Four spin-½ electrons on Haldane's sphere at 2l = 5 with V₀, V₁ and V₂ repulsion, total spin 0

N = 4 spin-½ electrons share the 6 orbitals of one Landau level on a sphere, a finite shell with l = 5/2. That is one flux quantum above the value 2l = 2 N − 4 of the Haldane–Rezayi ν = 1/2 state. With n_m the number of pairs of angular momentum 2l − m (spin triplets for odd m, singlets otherwise), and Haldane's pseudopotentials V_m as coefficients,
H = n₀ + 0.4 n₁ + 0.1 n₂.
Bound the lowest energy E with total spin S = 0.

After allowing for any numerical error, bounds are rounded outwards (lower ones down, upper ones up), and the certificate's constant down. Gaps come from the printed numbers.

The 6 numbers n_m ≥ 0 sum to 6, of which S(S + 1)/2 + 3N(N − 2)/8 = 3 are triplets. Spread evenly over the pair states they give 2.391, the mean energy of all 105 states with S = S_z = 0. The best S = 0 vector in 29 occupation states (8 ms) gives E ≤ 0.872. Gaps to the upper bound are given as shares of the 1.519 gained below that mean.

Minimizing ⟨H⟩ over mean n_m, under conditions that every state obeys, bounds E from below. The rank-k density multipole has the square G_k = 4 + 2 Σ R_k(m) n_m ≥ 0, where the 6j symbol in R_k(m) = 6(−1)^m{5/2 5/2 5−m; 5/2 5/2 k} makes it a polynomial in x = (5 − m)(6 − m)/17.5 − 1: R₁ = x, R₂ = (105 x² + 6 x − 35)/64. The spin density gives G′_k = 12 + 2 (Σ_triplet − 3 Σ_singlet) R_k n_m ≥ 0.
With G₁ alone, the minimum 0.757 has n₁ = 8/7, n₂ = 3 and n₃ = 13/7, where R₁ ≈ 0.143, −0.314, −0.657 and G₁ = 0.
Each row gives the bound, and the multipole that its minimum violates most (relative to its constant term), both from unrounded n_m.
conditions | E ≥ | gap | worst multipole | time
G_k, k ≤ 1 | 0.757 | 7.6% | all ≥ 0 | <1 ms
all G_k, G′_k | 0.757 | 7.6% | all ≥ 0 | <1 ms

A rounded certificate for the full linear program subtracts
0.25 G₁ + 0.071 (triplets − 3)
from H, leaving the constant −0.7870 and pair energies ≥ 0.2571. So E ≥ 6·0.2571 − 0.7870 ≥ 0.755. The best trial state's excess of 0.117 over that sits, by unrounded values, in n₅ (55%), n₄ (40%) and n₀ (4%), with the other 1% in smaller terms. The unrounded certificate, which isn't printed, proves the stronger 0.757.

For cubic O, O†O + OO† has no three-body part, so it constrains the n_m too. Its positivity for O = a†a†a† (T1: 10 blocks up to 2×2, 10 ms) leaves the bound as it is. Adding O = a†a†a (T2: 15 blocks up to 6×6, 20 ms) gives 0.834 (gap 2.5%). In all, 0.834 ≤ E ≤ 0.872, with the lower bound from the run with T2, whose own certificate isn't printed.

The mean n_m at each optimum, and the structure factor from all the unrounded n_m (uncertified):
m | x | spread evenly | linear program | + T1, T2 | best trial
0 | 0.71 | 1.57 | 0 | 0.00 | 0.01
1 | 0.14 | 1.80 | 1.14 | 1.44 | 1.46
2 | −0.31 | 1.00 | 3.00 | 2.60 | 2.74
3 | −0.66 | 1.00 | 1.86 | 1.54 | 1.17
4 | −0.89 | 0.43 | 0 | 0.40 | 0.25
5 | −1.00 | 0.20 | 0 | 0.02 | 0.37
G_k/4 for k = 1, …, 5, linear program: 0, 0.19, 1.69, 1.12, 0.83.
+ T1, T2: 0.00, 0.32, 1.41, 1.06, 0.99.
Best trial: 0.00, 0.39, 1.20, 1.37, 0.84.

The same conditions, spin by spin:
S | E ≥ | E ≤
0 | 0.834 | 0.872
1 | 0.863 | 1.022
2 | 1.023 | 1.201
The ground state must have S = 0 or 1. A Zeeman term −B S_z forces S = 2 when B > 0.338, and can't when 0 ≤ B < 0.075.